Spin-polarized electrons in the n = 2 Landau level at ν = 1/5 with finite-thickness Coulomb repulsion: bounds in the thermodynamic limit

Spin-polarized electrons are restricted to the n = 2 Landau level of the infinite plane, at filling ν = 1/5. In units of the magnetic length ℓ and e²/ℓ, the potential's Fourier transform is 2πf(q)/q with f = (8 + (9/2) q + (3/4) q²)/[8(1 + (1/2) q)³], the level's form factor is F(q) exp(−q²/4) with F = 1 − q² + (1/8) q⁴, and a uniform background cancels the q = 0 term. Bound e, the least energy per particle of a translation-invariant state.

Bounds are rounded outwards (lower ones down, upper ones up). Gaps come from the printed numbers.

A full level has the exchange energy −X, with X = ½∫ f F² exp(−q²/2) dq ≈ 0.23864 (rounded up), and uniform Hartree–Fock has e₀ = −νX ≈ −0.0477. Fourier components b_G of the local filling add Σ b_G² U(G)/(2ν), where U is the direct minus the exchange potential. These periodic states (the crystals are triangular), averaged over translations, bound e from above. Each shows its first shells with |b_G| > 0.002, with U at the unrounded G, and r collects the other shells and the rounding.
Stripes of wave number 1, G ≈ 1.00, 2.00, 3.00: e₀ + (5/2)·[2·0.187²·(−0.391) + 2·0.151²·(−0.328) + 2·0.101²·(−0.304) + r] ≤ −0.175, with r ≈ −0.0027.
Electron crystal, G ≈ 1.20, 2.09, 2.41: e₀ + (5/2)·[6·0.139²·(−0.378) + 6·0.067²·(−0.329) + 6·0.047²·(−0.325) + r] ≤ −0.1930, with r ≈ −0.00116.
Two-electron bubbles, G ≈ 0.85, 1.48, 1.70: e₀ + (5/2)·[6·0.137²·(−0.358) + 6·0.053²·(−0.343) + 6·0.027²·(−0.329) + r] ≤ −0.185, with r ≈ −0.00776.
Three-electron bubbles, G ≈ 0.70, 1.20, 1.39: e₀ + (5/2)·[6·0.136²·(−0.226) + 6·0.050²·(−0.378) + 6·0.023²·(−0.352) + r] ≤ −0.150, with r ≈ −0.0092.

The pair projector on relative angular momentum m has the Fourier transform 4π L_m(q²) exp(−q²/2), with Laguerre's L_m. A positive-definite interaction costs at least its Hartree energy less its self-energy, which for that projector is ν − (−1)^m per particle. Pairs with even m don't occur, so their energies can be changed freely, and the others can be lowered. So add any pair energies w_m with w_m ≤ 0 for odd m and P(q) = f F² + 2q Σ w_m L_m(q²) ≥ 0 for q ≥ 0. Then e ≥ −X − (4/5) Σ_even w_m + (6/5) Σ_odd w_m.
With w₀, …, w₆ = −0.0242, 0, −0.0111, −0.0086, −0.0163, −0.0053, 0, Σ w_m L_m(x) = −0.0655 + 0.1397 x − 0.1877 x²/2! + 0.1268 x³/3! − 0.0428 x⁴/4! + 0.0053 x⁵/5!, at x = q². An exact root count shows P ≥ 0, with local minima of 2.5×10⁻⁵ at q ≈ 1.10, 0.0018 at q ≈ 2.30 and 0.075 at q ≈ 3.64. So e ≥ −0.23864 + (−4/5)·(−0.0516) + (6/5)·(−0.0139) ≥ −0.2141.
With w₀, …, w₈ = −0.0302, 0, −0.0136, −0.0113, −0.0203, −0.0085, −0.003, −0.0008, 0, Σ w_m L_m(x) = −0.0877 + 0.2084 x − 0.3161 x²/2! + 0.2655 x³/3! − 0.1358 x⁴/4! + 0.0433 x⁵/5! − 0.0086 x⁶/6! + 0.0008 x⁷/7!, at x = q². An exact root count shows P ≥ 0, with local minima of 6.5×10⁻⁵ at q ≈ 1.14, 0.00049 at q ≈ 2.18, 0.0030 at q ≈ 3.29 and 0.041 at q ≈ 4.52. So e ≥ −0.23864 + (−4/5)·(−0.0671) + (6/5)·(−0.0206) ≥ −0.2097.

The table gives the best such bound, with w_m to six places, as more m are used, so its rows are separate certificates that can beat the more coarsely rounded working above. It also describes the dual optimum (uncertified): the rings where P = 0, which carry all its structure factor, and its pairs per particle in each channel, which would be 2/5 without correlations.
m ≤ | e ≥ | gap | first rings, q | pairs, m = 1, 3, … | time
0 | −0.2387 | 31% | – | – | 50 ms
2 | −0.2387 | 31% | – | – | 90 ms
4 | −0.2387 | 31% | – | – | 60 ms
6 | −0.2139 | 14% | 1.09, 2.30, 3.65 | 0.24, 0, 0 | 0.1 s
8 | −0.2097 | 11% | 1.14, 2.17, 3.26 | 0.10, 0, 0, 0 | 0.2 s
12 | −0.2094 | 11% | 1.16, 2.17, 3.19 | 0.07, 0, 0, 0 | 0.2 s
20 | −0.2092 | 11% | 1.17, 2.14, 2.74 | 0.06, 0, 0, 0 | 0.4 s
32 | −0.2092 | 11% | 1.17, 2.10, 2.43 | 0.05, 0, 0, 0 | 0.8 s
So −0.2092 ≤ e ≤ −0.1930, with the lower bound from the row m ≤ 20, whose own certificate isn't printed. Gaps are shares of e₀ − (−0.1930) = 0.1453, and include the trial state's error.

Other fillings, with m ≤ 20:
ν | e ≥ | e ≤ | best state tried
1/6 | −0.2056 | −0.1928 | electron crystal
1/4 | −0.2139 | −0.1975 | two-electron bubbles
1/3 | −0.2203 | −0.2032 | two-electron bubbles
2/5 | −0.2246 | −0.2056 | three-electron bubbles
1/2 | −0.2278 | −0.2094 | three-electron bubbles